Testing the textbook uncertainty estimate for a three-term power-law potential in three dimensions

(a) A particle in three dimensions has H = −∇² + V with V = r² + r + 4/r (ħ²/2m = 1). E₀ is its lowest energy. The kinetic energy here is at least (9/4)/⟨r²⟩. Let C be the minimum over s > 0 of F = 9/(4s²) + V(s). Prove or refute the claim E₀ ≥ C.
(b) As in (a), with V = 2r² + r + 4/r.
(c) As in (a), with V = 9r² + r + 4/r.

Bounds, including those on C, are rounded outwards (lower ones down, upper ones up). Gaps and percentages come from the rounded numbers as printed.

(a) The ground state has no node, so work among radial states. Here ∇²ψ = ψ″ + 2ψ′/r, with weight r².

Jensen's inequality would settle it if V were convex in r², but r is concave in it. Here F = s² + s + 4/s + 9/(4s²), and
  s²(F − 147/20) = s⁴ + s³ − 147s²/20 + 4s + 9/4 = s(s − 11/8)²(s + 15/4) + (343/320)(s − 565/392)² + 667/28672 ≥ 0
while F(4/3) = 16/9 + 4/3 + 3 + 81/64 = 4249/576 < 7.38. So C is at most that, and at least 147/20 = 7.35.

For real W(r), integrating ‖ψ′ + Wψ‖² by parts gives H = A†A + U, with A = d/dr + W and U = V + div W − W², where div W = W′ + 2W/r (it is enough to treat ψ that vanish near r = 0). As A†A ≥ 0, E₀ ≥ inf U, and a number lies under U if the difference can be written with no negative term. With W = br + a, U = (1 − b²)r² + (1 − 2ab)r + 3b − a² + (2a + 4)/r, and inf U is largest near a = −0.466 and b = 1.00. For W = r − 1/2,
  div W = 3 − 1/r and W² = r² − r + 1/4
  U = 2r + 11/4 + 3/r
  r(U − 61/8) = 2r² − 39r/8 + 3 = 2(r − 39/32)² + 15/512 ≥ 0
so E₀ ≥ 61/8 > 7.62. That exceeds C, so the claim is true here.

Upper bound. The mean energy of any trial state is at least E₀. The state ψ = e^(−a²r²/2) has ⟨rⁿ⁺²⟩/⟨rⁿ⟩ = (n + 3)/(2a²) and ⟨r⟩ = 2/(√π·a), and kinetic energy 3a²/2. So ⟨H⟩ = 3a²/2 + 3/(2a²) + 2/(√π·a) + 8a/√π, which has a minimum near a = 0.825, and a = 3/4 gives E₀ ≤ 27/32 + 8/3 + 8/(3√π) + 6/√π < 8.41.

A more flexible state does better. Take ψ = (1 − r/4)φ with φ = r² e^(−2r), so that ψ′/φ = r/2 − 11/4 + 2/r. Averaging over the normalized φ², ⟨rⁿ⁺¹⟩/⟨rⁿ⟩ = (n + 7)/4, so ⟨1/r²⟩ = 8/15, ⟨1/r⟩ = 2/3, ⟨r⟩ = 7/4, ⟨r²⟩ = 7/2, ⟨r³⟩ = 63/8 and ⟨r⁴⟩ = 315/16. Then
  norm = ⟨r²/16 − r/2 + 1⟩ = 7/32 − 7/8 + 1 = 11/32
  kinetic = ⟨r²/4 − 11r/4 + 153/16 − 11/r + 4/r²⟩ = 7/8 − 77/16 + 153/16 − 22/3 + 32/15 = 17/40
  potential = ⟨r⁴/16 − 7r³/16 + r²/2 + 5r/4 − 2 + 4/r⟩ = 315/256 − 441/128 + 7/4 + 35/16 − 2 + 8/3 = 1835/768
and E₀ ≤ (17/40 + 1835/768)/(11/32) = 10807/1320 < 8.19.

So 7.62 ≤ E₀ ≤ 8.19, a gap of 27% of the zero-point energy (2.15). Numerically (uncertified) E₀ ≈ 8.097. On the same scale the lower bound misses it by 22%, and the upper bounds 8.41 and 8.19 by 15% and 4.3%. C ≈ 7.364 lies below the numerical E₀ by 34% of that scale.

(b) Jensen's inequality would settle it if V were convex in r², but r is concave in it. Here F = 2s² + s + 4/s + 9/(4s²), and
  s²(F − 179/20) = 2s⁴ + s³ − 179s²/20 + 4s + 9/4 = s(s − 7/6)²(2s + 17/3) + (31/20)(s − 6/5)² + 19s/2700 + 9/500 ≥ 0
while F(6/5) = 72/25 + 6/5 + 10/3 + 25/16 = 10771/1200 < 8.98. So C is at most that, and at least 179/20 = 8.95.

With W = br + a, U = (2 − b²)r² + (1 − 2ab)r + 3b − a² + (2a + 4)/r, and inf U is largest near a = −0.555 and b = 1.41. For W = 4r/3 − 1/3,
  div W = 4 − 2/(3r) and W² = 16r²/9 − 8r/9 + 1/9
  U = 2r²/9 + 17r/9 + 35/9 + 10/(3r)
  r(U − 46/5) = 2r³/9 + 17r²/9 − 239r/45 + 10/3 = (2/9)r(r − 1)² + (7/3)(r − 83/70)² + 37/700 ≥ 0
so E₀ ≥ 46/5 = 9.2. That exceeds C, so the claim is true here.

Upper bound. The state ψ = e^(−a²r²/2) has ⟨rⁿ⁺²⟩/⟨rⁿ⟩ = (n + 3)/(2a²) and ⟨r⟩ = 2/(√π·a), and kinetic energy 3a²/2. So ⟨H⟩ = 3a²/2 + 3/a² + 2/(√π·a) + 8a/√π, which has a minimum near a = 0.984, and a = 1 gives E₀ ≤ 3/2 + 3 + 2/√π + 8/√π = 9/2 + 10/√π < 10.15.

So 9.20 ≤ E₀ ≤ 10.15, a gap of 32% of the zero-point energy (2.94). Numerically (uncertified) E₀ ≈ 9.896. On the same scale the lower bound misses it by 24%, and the upper by 8.6%. C ≈ 8.970 lies below the numerical E₀ by 31% of that scale.

(c) Jensen's inequality would settle it if V were convex in r², but r is concave in it. Here F = 9s² + s + 4/s + 9/(4s²), and
  s²(F − 241/16) = 9s⁴ + s³ − 241s²/16 + 4s + 9/4 = (s − 4/5)²(9s² + 77s/5 + 771/400) + (189/100)(s − 11/15)² ≥ 0
while F(4/5) = 144/25 + 4/5 + 5 + 225/64 = 24121/1600 < 15.08. So C is at most that, and at least 241/16 > 15.06.

With W = br + a, U = (9 − b²)r² + (1 − 2ab)r + 3b − a² + (2a + 4)/r, and inf U is largest near a = −0.702 and b = 3.00. For W = 3r − 1/2,
  div W = 9 − 1/r and W² = 9r² − 3r + 1/4
  U = 4r + 35/4 + 3/r
  r(U − 47/3) = 4r² − 83r/12 + 3 = 4(r − 83/96)² + 23/2304 ≥ 0
so E₀ ≥ 47/3 > 15.66. That exceeds C, so the claim is true here.

Upper bound. The state ψ = e^(−a²r²/2) has ⟨rⁿ⁺²⟩/⟨rⁿ⟩ = (n + 3)/(2a²) and ⟨r⟩ = 2/(√π·a), and kinetic energy 3a²/2. So ⟨H⟩ = 3a²/2 + 27/(2a²) + 2/(√π·a) + 8a/√π, which has a minimum near a = 1.47, and a = 3/2 gives E₀ ≤ 27/8 + 6 + 4/(3√π) + 12/√π = 75/8 + 40/(3√π) < 16.90.

So 15.66 ≤ E₀ ≤ 16.90, a gap of 20% of the zero-point energy (6.10). Numerically (uncertified) E₀ ≈ 16.603. On the same scale the lower bound misses it by 15%, and the upper by 4.9%. C ≈ 15.075 lies below the numerical E₀ by 25% of that scale.